A lower bound worked in full for maleic anhydride (C₄H₂O₃), (4e, 4o)

The model geometry is planar C2v, with these bond lengths in Å: C1–O1, C4–O2 1.19; C1–C2, C3–C4 1.49; C1–O3, C4–O3 1.37; C2–C3 1.33; C2–H1, C3–H2 1.07. Angles: O3–C1–C2 107°, O1–C1–C2 130°, H1–C2–C1 122°. H is the Coulomb Hamiltonian of 4 electrons in the 4 natural orbitals of a ¹A₁ CASSCF/6-31G solution, with 23 inner orbitals (12 a₁, 2 b₁, 9 b₂) kept full.

Orbitals (C2v labels; main atomic weights):
1 (a₂): π(C1–O1, C4–O2); O1/O2 2p 57%, C1/C4 2p 41%
2 (b₁): π(C1–O1, C4–O2); O1/O2 2p 71%, C1/C4 2p 23%
3 (a₂): π*(C1–O1, C4–O2); C1/C4 2p 53%, O1/O2 2p 42%
4 (b₁): π*(C–O); C1/C4 2p 55%, O1/O2 2p 27%

With E_pq = Σ_σ a†_pσ a_qσ, and leaving out the constant energy of the nuclei and inner orbitals, H = Σ h_pq E_pq + ½ Σ (pq|rs)(E_pq E_rs − δ_qr E_ps). The integrals below, rounded to whole millihartrees (mEh), define this finite model, whose lower bounds say nothing about the continuum. Those not related to them by permutation symmetry are zero.
h₁₁ = −1452, h₂₂ = −1408, h₃₃ = −1092, h₄₄ = −934, h₁₃ = −64, h₂₄ = −98
(11|11) = 353, (22|22) = 371, (33|33) = 383, (44|44) = 372, (11|22) = 358, (11|33) = 362, (11|44) = 352, (22|33) = 364, (22|44) = 350, (33|44) = 373
(12|12) = 207, (13|13) = 100, (14|14) = 76, (23|23) = 105, (24|24) = 88, (34|34) = 187
(11|13) = 31, (11|24) = 36, (12|14) = 44, (12|23) = 99, (12|34) = 188, (13|22) = 60, (13|24) = 93, (13|33) = 27, (13|44) = 7, (14|23) = 83, (14|34) = 24, (22|24) = 60, (23|34) = 75, (24|33) = 34, (24|44) = 13

Enclose its lowest singlet energy E by a trial state and a certificate short enough to check.

Energy bounds are rounded outwards (lower ones down, upper ones up), and floors on eigenvalues and the certificate's constant are rounded down. Gaps come from the printed energies.

The determinant Φ with occupations |2200⟩ has E₀ = 2h₁₁ + 2h₂₂ + (11|11) + (22|22) + 4(11|22) − 2(12|12) = −3978. These orthogonal functions have its spin:
E₃₂²Φ/2, with coupling to Φ (23|23) = 105, lies −2h₂₂ + 2h₃₃ − (22|22) + (33|33) − 4(11|22) + 4(11|33) + 2(12|12) − 2(13|13) = 874 above it
E₃₁E₄₂Φ, with squared norm 4 and coupling to Φ 4(13|24) − 2(14|23) = 206
E₄₁²Φ/2, with coupling to Φ (14|14) = 76
E₃₁²Φ/2, with coupling to Φ (13|13) = 100
E₄₂²Φ/2, with coupling to Φ (24|24) = 88
On Φ and these, H − E₀ has the lower triangle [0; 105, 874; 206, −542, 4606; 76, 0, −542, 1261; 100, 207, −4, 187, 978; 88, 187, −4, 207, 0, 1187]. The coefficients 1, −0.13, −0.07, −0.07, −0.06, −0.04 give E ≤ −3978 − 44.2091/1.0466 ≤ −4020.24. Full CI, which is numerically exact, gives E ≤ −4050.889, so the correlation energy E₀ − E is 72.889 mEh.

On 4 electrons, H is a sum over pairs of K = (h + h′)/3 + v, where h and h′ act on the pair's two electrons and v is their repulsion. A singlet has on average 3 singlet and 3 triplet pairs. Each costs at least K's lowest eigenvalue for its spin (the D condition). The normalized pair 11 has 2×(−1452)/3 + 353 = −615.0, and 12 has (−1452 − 1408)/3 + 358 ± 207. Here are K's blocks, as rounded lower triangles, each with a floor on its eigenvalues that was proved by exact elimination.
Singlet 11, 13, 22, 24, 33, 44: [−615.0; 13.7, −386.0; 207.0, 140.0, −567.7; 62.2, 271.0, 38.7, −342.7; 100.0, 8.0, 105.0, 106.1, −345.0; 76.0, 33.9, 88.0, −27.8, 187.0, −250.7] ≥ −833.6
Singlet 12, 14, 23, 34: [−388.3; 47.3, −367.3; 137.7, 281.0, −364.3; 176.0, 9.7, 76.3, −115.3] ≥ −663.4
Triplet 12, 14, 23, 34: [−802.3; −40.7, −519.3; 60.3, 95.0, −574.3; 10.0, −38.3, 73.7, −489.3] ≥ −832.3
Triplet 13, 24: [−586.0; 105.0, −518.7] ≥ −662.7
So E ≥ −3×833.6 − 3×832.3 = −4997.7, a gap of 1299% of the correlation energy.

Holes give the Q condition. The full shell has the Fock elements F₁₁ = −1452 + 353 + 2×358 − 207 + 2×362 − 100 + 2×352 − 76 = 662, F₂₂ = −1408 + 371 + 2×358 − 207 + 2×364 − 105 + 2×350 − 88 = 707, F₃₃ = −1092 + 383 + 2×362 − 100 + 2×364 − 105 + 2×373 − 187 = 1097, F₄₄ = −934 + 372 + 2×352 − 76 + 2×350 − 88 + 2×373 − 187 = 1237, F₁₃ = 5 and F₂₄ = −4, and the energy tr(h + F) = −1183. Its 4 holes have −F for h and the same repulsion, and form 3 singlet and 3 triplet pairs.
Singlet 11, 13, 22, 24, 33, 44: [−88.3; 41.5, −124.3; 207.0, 140.0, −100.3; 62.2, 271.0, 86.7, −210.0; 100.0, 35.8, 105.0, 106.1, −348.3; 76.0, 33.9, 88.0, 20.3, 187.0, −452.7] ≥ −606.0
Singlet 12, 14, 23, 34: [108.7; 81.3, −205.0; 157.3, 281.0, −132.3; 176.0, 29.3, 110.3, −218.0] ≥ −463.6
Triplet 12, 14, 23, 34: [−305.3; −6.7, −357.0; 40.7, 95.0, −342.3; 10.0, −18.7, 39.7, −592.0] ≥ −603.3
Triplet 13, 24: [−324.3; 105.0, −386.0] ≥ −464.7
So E ≥ −1183 − 3×606.0 − 3×603.3 = −4810.9, a gap of 1043%.

Subtracting squares first does better. Let γ_pq = ⟨E_pq⟩ and Γ_pq,rs = Σ_στ ⟨a†_pσ a†_qτ a_sτ a_rσ⟩ = Γ_qp,sr = Γ_rs,pq in a real state, so that ⟨H⟩ = Σ h_pq γ_pq + ½ Σ (pr|qs) Γ_pq,rs. ‖B‖² is ⟨B†B⟩ summed over any spin components, P†_pq = a†_p↑a†_q↓ + a†_q↑a†_p↓ (one term if p = q), and σ_pq = a†_p σ a_q with Pauli's matrices.
s₁ = ‖P†₁₂ + 0.51P†₂₃ + 0.27P†₁₄ + 0.21P†₃₄‖² = 2.7542 − 1.0729γ₁₁ − 1.2601γ₂₂ − 0.3042γ₃₃ − 0.117γ₄₄ − 1.1334γ₁₃ − 0.7542γ₂₄ + Γ₁₂,₁₂ + Γ₁₂,₂₁ + 0.0729Γ₁₄,₁₄ + 0.0729Γ₁₄,₄₁ + 0.2601Γ₂₃,₂₃ + 0.2601Γ₂₃,₃₂ + 0.0441Γ₃₄,₃₄ + 0.0441Γ₃₄,₄₃ + 0.54Γ₁₂,₁₄ + 1.02Γ₁₂,₂₃ + 1.02Γ₁₂,₃₂ + 0.42Γ₁₂,₃₄ + 0.54Γ₁₂,₄₁ + 0.42Γ₁₂,₄₃ + 0.2754Γ₁₄,₂₃ + 0.2754Γ₁₄,₃₂ + 0.1134Γ₁₄,₃₄ + 0.1134Γ₁₄,₄₃ + 0.2142Γ₂₃,₃₄ + 0.2142Γ₂₃,₄₃
s₂ = ‖P†₁₁ + P†₂₂ + 0.25P†₃₃ + 0.18P†₄₄‖² = 2.0949 − γ₁₁ − γ₂₂ − 0.0625γ₃₃ − 0.0324γ₄₄ + 0.5Γ₁₁,₁₁ + 0.5Γ₂₂,₂₂ + 0.03125Γ₃₃,₃₃ + 0.0162Γ₄₄,₄₄ + Γ₁₁,₂₂ + 0.25Γ₁₁,₃₃ + 0.18Γ₁₁,₄₄ + 0.25Γ₂₂,₃₃ + 0.18Γ₂₂,₄₄ + 0.045Γ₃₃,₄₄
s₃ = ‖P†₁₁ + 0.95P†₁₃ + 0.67P†₂₄ + 0.12P†₃₃‖² = 3.7172 − 1.9025γ₁₁ − 0.4489γ₂₂ − 0.9169γ₃₃ − 0.4489γ₄₄ − 2.128γ₁₃ + 0.5Γ₁₁,₁₁ + 0.9025Γ₁₃,₁₃ + 0.9025Γ₁₃,₃₁ + 0.4489Γ₂₄,₂₄ + 0.4489Γ₂₄,₄₂ + 0.0072Γ₃₃,₃₃ + 1.9Γ₁₁,₁₃ + 1.34Γ₁₁,₂₄ + 0.12Γ₁₁,₃₃ + 1.273Γ₁₃,₂₄ + 0.228Γ₁₃,₃₃ + 1.273Γ₁₃,₄₂ + 0.1608Γ₂₄,₃₃
s₄ = ‖P†₂₂ + 0.91P†₁₃ + 0.74P†₂₄ + 0.14P†₃₃‖² = 3.771 − 0.8281γ₁₁ − 1.5476γ₂₂ − 0.8477γ₃₃ − 0.5476γ₄₄ − 0.2548γ₁₃ − 1.48γ₂₄ + 0.8281Γ₁₃,₁₃ + 0.8281Γ₁₃,₃₁ + 0.5Γ₂₂,₂₂ + 0.5476Γ₂₄,₂₄ + 0.5476Γ₂₄,₄₂ + 0.0098Γ₃₃,₃₃ + 1.82Γ₁₃,₂₂ + 1.3468Γ₁₃,₂₄ + 0.2548Γ₁₃,₃₃ + 1.3468Γ₁₃,₄₂ + 1.48Γ₂₂,₂₄ + 0.14Γ₂₂,₃₃ + 0.2072Γ₂₄,₃₃
s₅ = ‖σ₁₁ + 0.57σ₂₂ − 0.33σ₁₃‖² = 3γ₁₁ + 0.9747γ₂₂ + 0.3267γ₃₃ − 1.98γ₁₃ − 3Γ₁₁,₁₁ − 1.14Γ₁₂,₁₂ − 2.28Γ₁₂,₂₁ − 0.2178Γ₁₃,₁₃ − 0.1089Γ₁₃,₃₁ − 0.9747Γ₂₂,₂₂ + 1.98Γ₁₁,₁₃ + 0.7524Γ₁₂,₂₃ + 0.3762Γ₁₂,₃₂
s₆ = ‖P†₂₃ + 0.87P†₁₄ − 0.72P†₁₂ − 0.13P†₃₄‖² = 4.5844 − 1.2753γ₁₁ − 1.5184γ₂₂ − 1.0169γ₃₃ − 0.7738γ₄₄ + 1.6662γ₁₃ + 1.5128γ₂₄ + 0.5184Γ₁₂,₁₂ + 0.5184Γ₁₂,₂₁ + 0.7569Γ₁₄,₁₄ + 0.7569Γ₁₄,₄₁ + Γ₂₃,₂₃ + Γ₂₃,₃₂ + 0.0169Γ₃₄,₃₄ + 0.0169Γ₃₄,₄₃ − 1.2528Γ₁₂,₁₄ − 1.44Γ₁₂,₂₃ − 1.44Γ₁₂,₃₂ + 0.1872Γ₁₂,₃₄ − 1.2528Γ₁₂,₄₁ + 0.1872Γ₁₂,₄₃ + 1.74Γ₁₄,₂₃ + 1.74Γ₁₄,₃₂ − 0.2262Γ₁₄,₃₄ − 0.2262Γ₁₄,₄₃ − 0.26Γ₂₃,₃₄ − 0.26Γ₂₃,₄₃
s₇ = ‖E₂₃ + 0.66E₁₂ + 0.5E₄₃ + 0.14E₃₂‖² = 0.4552γ₂₂ + 1.25γ₃₃ + 0.4356Γ₁₂,₂₁ + 1.0196Γ₂₃,₃₂ + 0.25Γ₃₄,₄₃ + 0.1848Γ₁₂,₂₃ + 1.32Γ₁₃,₂₂ + 0.66Γ₁₃,₂₄ + 0.28Γ₂₂,₃₃ + Γ₂₃,₃₄ + 0.14Γ₂₄,₃₃
s₈ = ‖E₂₄ + 0.44E₁₃ + 0.23E₃₁ + 0.16E₄₂‖² = 0.0529γ₁₁ + 0.0256γ₂₂ + 0.1936γ₃₃ + γ₄₄ + 0.2465Γ₁₃,₃₁ + 1.0256Γ₂₄,₄₂ + 0.2024Γ₁₁,₃₃ + 0.6008Γ₁₂,₃₄ + 0.9536Γ₁₄,₃₂ + 0.32Γ₂₂,₄₄

In ⟨H⟩ − 207.7s₁ − 198.8s₂ − 49s₃ − 81s₄ − 10.6s₅ − 25.6s₆ − 28s₇ − 33s₈, these coefficients change:
constant: −2.7542×207.7 − 2.0949×198.8 − 3.7172×49 − 3.771×81 − 4.5844×25.6 ≥ −1593.47
γ₁₁: −1452 + 1.0729×207.7 + 198.8 + 1.9025×49 + 0.8281×81 − 3×10.6 + 1.2753×25.6 − 0.0529×33 ≈ −870.96
γ₂₂: −1408 + 1.2601×207.7 + 198.8 + 0.4489×49 + 1.5476×81 − 0.9747×10.6 + 1.5184×25.6 − 0.4552×28 − 0.0256×33 ≈ −785.18
γ₃₃: −1092 + 0.3042×207.7 + 0.0625×198.8 + 0.9169×49 + 0.8477×81 − 0.3267×10.6 + 1.0169×25.6 − 1.25×28 − 0.1936×33 ≈ −921.62
γ₄₄: −934 + 0.117×207.7 + 0.0324×198.8 + 0.4489×49 + 0.5476×81 + 0.7738×25.6 − 33 ≈ −850.1
γ₁₃: −128 + 1.1334×207.7 + 2.128×49 + 0.2548×81 + 1.98×10.6 − 1.6662×25.6 ≈ 210.65
γ₂₄: −196 + 0.7542×207.7 + 1.48×81 − 1.5128×25.6 ≈ 41.8
Γ₁₁,₁₁: 176.5 − 0.5×198.8 − 0.5×49 + 3×10.6 = 84.4
Γ₁₂,₁₂: 358 − 207.7 + 1.14×10.6 − 0.5184×25.6 ≈ 149.11
Γ₁₂,₂₁: 207 − 207.7 + 2.28×10.6 − 0.5184×25.6 − 0.4356×28 ≈ −2
Γ₁₃,₁₃: 362 − 0.9025×49 − 0.8281×81 + 0.2178×10.6 ≈ 253.01
Γ₁₃,₃₁: 100 − 0.9025×49 − 0.8281×81 + 0.1089×10.6 − 0.2465×33 ≈ −18.28
Γ₁₄,₁₄: 352 − 0.0729×207.7 − 0.7569×25.6 ≈ 317.48
Γ₁₄,₄₁: 76 − 0.0729×207.7 − 0.7569×25.6 ≈ 41.48
Γ₂₂,₂₂: 185.5 − 0.5×198.8 − 0.5×81 + 0.9747×10.6 ≈ 55.93
Γ₂₃,₂₃: 364 − 0.2601×207.7 − 25.6 ≈ 284.38
Γ₂₃,₃₂: 105 − 0.2601×207.7 − 25.6 − 1.0196×28 ≈ −3.17
Γ₂₄,₂₄: 350 − 0.4489×49 − 0.5476×81 ≈ 283.65
Γ₂₄,₄₂: 88 − 0.4489×49 − 0.5476×81 − 1.0256×33 ≈ −12.2
Γ₃₃,₃₃: 191.5 − 0.03125×198.8 − 0.0072×49 − 0.0098×81 ≈ 184.14
Γ₃₄,₃₄: 373 − 0.0441×207.7 − 0.0169×25.6 ≈ 363.41
Γ₃₄,₄₃: 187 − 0.0441×207.7 − 0.0169×25.6 − 0.25×28 ≈ 170.41
Γ₄₄,₄₄: 186 − 0.0162×198.8 ≈ 182.78
Γ₁₁,₁₃: 62 − 1.9×49 − 1.98×10.6 ≈ −52.09
Γ₁₁,₂₂: 207 − 198.8 = 8.2
Γ₁₁,₂₄: 88 − 1.34×49 = 22.34
Γ₁₁,₃₃: 100 − 0.25×198.8 − 0.12×49 − 0.2024×33 ≈ 37.74
Γ₁₁,₄₄: 76 − 0.18×198.8 ≈ 40.22
Γ₁₂,₁₄: 72 − 0.54×207.7 + 1.2528×25.6 ≈ −8.09
Γ₁₂,₂₃: 198 − 1.02×207.7 − 0.7524×10.6 + 1.44×25.6 − 0.1848×28 ≈ 9.86
Γ₁₂,₃₂: 120 − 1.02×207.7 − 0.3762×10.6 + 1.44×25.6 ≈ −58.98
Γ₁₂,₃₄: 186 − 0.42×207.7 − 0.1872×25.6 − 0.6008×33 ≈ 74.15
Γ₁₂,₄₁: 88 − 0.54×207.7 + 1.2528×25.6 ≈ 7.91
Γ₁₂,₄₃: 166 − 0.42×207.7 − 0.1872×25.6 ≈ 73.97
Γ₁₃,₂₂: 198 − 1.82×81 − 1.32×28 = 13.62
Γ₁₃,₂₄: 376 − 1.273×49 − 1.3468×81 − 0.66×28 ≈ 186.05
Γ₁₃,₃₃: 54 − 0.228×49 − 0.2548×81 ≈ 22.19
Γ₁₃,₄₂: 166 − 1.273×49 − 1.3468×81 ≈ −5.47
Γ₁₄,₂₃: 376 − 0.2754×207.7 − 1.74×25.6 ≈ 274.26
Γ₁₄,₃₂: 186 − 0.2754×207.7 − 1.74×25.6 − 0.9536×33 ≈ 52.79
Γ₁₄,₃₄: 14 − 0.1134×207.7 + 0.2262×25.6 ≈ −3.76
Γ₁₄,₄₃: 48 − 0.1134×207.7 + 0.2262×25.6 ≈ 30.24
Γ₂₂,₂₄: 120 − 1.48×81 = 0.12
Γ₂₂,₃₃: 105 − 0.25×198.8 − 0.14×81 − 0.28×28 = 36.12
Γ₂₂,₄₄: 88 − 0.18×198.8 − 0.32×33 ≈ 41.66
Γ₂₃,₃₄: 150 − 0.2142×207.7 + 0.26×25.6 − 28 ≈ 84.17
Γ₂₃,₄₃: 68 − 0.2142×207.7 + 0.26×25.6 ≈ 30.17
Γ₂₄,₃₃: 150 − 0.1608×49 − 0.2072×81 − 0.14×28 ≈ 121.42
Γ₃₃,₄₄: 187 − 0.045×198.8 ≈ 178.05
Sharing each, unrounded, among its equal moments gives new integrals, and a new K.
Singlet 11, 13, 22, 24, 33, 44: [−411.84; 12.82, −362.79; 8.20, 9.63, −411.59; 15.80, 90.29, 9.94, −273.64; 37.74, 65.34, 36.12, 85.86, −246.13; 40.22, 33.94, 41.66, 28.24, 178.05, −201.17] ≥ −420.21
Singlet 12, 14, 23, 34: [−404.93; 6.88, −214.72; 10.55, 163.52, −287.73; 74.06, 48.35, 64.13, −56.76] ≥ −420.17
Triplet 12, 14, 23, 34: [−400.93; −1.03, −297.69; −0.69, 110.73, −281.38; 0.09, 18.11, 20.03, −397.57] ≥ −401.14
Triplet 13, 24: [−326.24; 95.76, −249.25] ≥ −390.96
So E ≥ −1593.47 − 3×420.21 − 3×401.14 = −4057.52, a gap of 9.1%, and with the short trial state −4057.52 ≤ E ≤ −4020.24.

What each square buys, with the weights optimized afresh each time:
square | E ≥ with those up to it | E ≥ with all but it
s₁ | −4478 | −4489
s₂ | −4199.0 | −4430
s₃ | −4156.4 | −4116.9
s₄ | −4137.8 | −4127.9
s₅ | −4106.5 | −4121.3
s₆ | −4081.2 | −4090.1
s₇ | −4075.7 | −4078.2
s₈ | −4057.2 | −4075.7

A semidefinite program over all squares of aa, a†a† and a†a (DQG) certifies −4051.097 (a gap of 0.29%, in 0.07 s). Adding T1 and T2′, the sums of two squares of cubic operators whose three-electron terms cancel, gives −4050.890 (exact but for rounding).